Free energy of a spin-1/2 Heisenberg cluster on an open chain of 7

Quantum spins a, b, c, d, e, f, g of size 1/2 have H = ΣJ S·S′ = a·b + b·c + c·d + d·e + e·f + f·g. With ħ and Boltzmann's constant 1, bound F = −T ln Z at T = 1/2.

Bounds are rounded outwards (lower ones down, upper ones up), and the gaps between them come from the printed numbers.

There are 2⁷ = 128 states. With X = S(S + 1) = 3/4, the means mₙ of Hⁿ over them are m₁ = 0, m₂ = ΣJ²XX′/3 = (6×(3/4)²)/3 = 9/8 and, with no triangles, m₃ = −ΣJ³XX′/6 = −(6×(3/4)²)/6 = −9/16. Exact integer traces give the next ones as 51/16, −285/64, 3747/256, −16023/512.

Adding angular momenta, b·(a + c) ≥ −1, d·(c + e) ≥ −1 and f·(e + g) ≥ −1, so H ≥ −3. Parallel spins give the ceiling 3/2.

Z/128 is the mean over the spectrum of φ(x) = exp(−2x), whose derivatives alternate in sign. A Gauss, Radau or Lobatto rule replaces the spectrum by a few weighted nodes with the same first K moments. It fixes none, one or both of those two ends as nodes, and the others are the roots of an orthogonal polynomial. By Hermite's remainder it overestimates Z if it has a node at −3, and otherwise underestimates it.
K = 2: Radau gives (1/9) φ(−3) + (8/9) φ(3/8) ≈ 44.83 + 0.42, so F ≥ −4.333.
   Radau gives (2/3) φ(−3/4) + (1/3) φ(3/2) ≈ 2.988 + 0.017, so F ≤ −2.976.
K = 3: Lobatto gives (5/96) φ(−3) + (243/352) φ(−1/3) + (17/66) φ(3/2) ≈ 21.01 + 1.34 + 0.01, so F ≥ −3.980.
   Gauss, from the roots of 8x² + 4x − 9, gives 0.38529 φ((−1 − √19)/4) + 0.6147 φ((−1 + √19)/4) ≈ 5.616 + 0.115, so F ≤ −3.298.
K = 4: Radau, from the roots of 204x² − 38x − 177, gives (35/1182) φ(−3) + 0.4860 φ(−0.8430) + 0.4844 φ(1.029) ≈ 11.95 + 2.62 + 0.06, so F ≥ −3.768.
   Radau, from the roots of 12x² + 20x − 3, gives 0.20746 φ((−5 − √34)/6) + 0.5981 φ((−5 + √34)/6) + (7/36) φ(3/2) ≈ 7.671 + 0.453 + 0.010, so F ≤ −3.474.
K = 5: Lobatto, from the roots of 36x² + 30x − 19, gives (5/258) φ(−3) + 0.3160 φ((−5 − √101)/12) + 0.5026 φ((−5 + √101)/12) + (52/321) φ(3/2) ≈ 7.82 + 3.88 + 0.22 + 0.01, so F ≥ −3.666.
   Gauss, from the roots of 84x³ + 114x² − 181x − 81, gives 0.11501 φ(−2.1506) + 0.50915 φ(−0.3816) + 0.37584 φ(1.175) ≈ 8.486 + 1.092 + 0.036, so F ≤ −3.557.
K = 6: Radau, from the roots of 41600x³ + 16988x² − 82286x − 5869, gives 0.013927 φ(−3) + 0.1987 φ(−1.594) + 0.47518 φ(−0.07048) + 0.31215 φ(1.256) ≈ 5.62 + 4.82 + 0.55 + 0.03, so F ≥ −3.626.
   Radau, from the roots of 2000x³ + 5036x² − 440x − 2509, gives 0.06942 φ(−2.391) + 0.3888 φ(−0.7910) + 0.4056 φ(0.6635) + 0.1362 φ(3/2) ≈ 8.28 + 1.89 + 0.11 + 0.01, so F ≤ −3.591.

Twenty traces took <0.01 s. Gaps are relative to −T ln 128 − F, which is 1.18 at the last row's midpoint, and K = 11 is skipped.
K | F ≥ | F ≤ | gap
6 | −3.626 | −3.591 | 3.0%
7 | −3.6122 | −3.6027 | 0.81%
8 | −3.6089 | −3.6064 | 0.21%
9 | −3.60777 | −3.60725 | 0.044%
10 | −3.60753 | −3.60742 | 0.0093%
12 | −3.6074594 | −3.6074564 | 0.00025%
13 | −3.60745744 | −3.60745706 | 3.2×10⁻⁵%
For the lower bound at K = 6, the bond-by-bond floor −9/2 gives −3.729, and the floor −2.84 from a certified diagonalization gives −3.618.

Lieb's coherent-state bounds put Z/128 between those of classical spins of lengths S and S + 1. On this tree they are products of sinh(u)/u over bonds, where u is |J|/T times the two lengths. The shorter spins have u = 1/2 (×6) and the longer ones 9/2 (×6), so −9.34 ≤ F ≤ −2.54.

The susceptibility has χT = tr M²e^(−H/T)/Z, with M = ΣSᶻ. The same rules bound that trace, on the spectrum weighted by M², and it is divided by the opposite bound on Z. The mean of M² over all states is ΣX/3 = 7/4, that of M²H is (2/9)ΣJXX′ = 3/4, and higher powers of H give 61/32, 75/64, 253/64, 287/256. With K = 12:
T | F ≥ | F ≤ | χT ≥ | χT ≤
2 | −10.005 | −10.004 | 1.375 | 1.376
1 | −5.471 | −5.470 | 1.040 | 1.041
1/2 | −3.608 | −3.607 | 0.597 | 0.598
1/4 | −3.056 | −3.055 | 0.309 | 0.313
1/8 | −2.94 | −2.92 | 0.21 | 0.34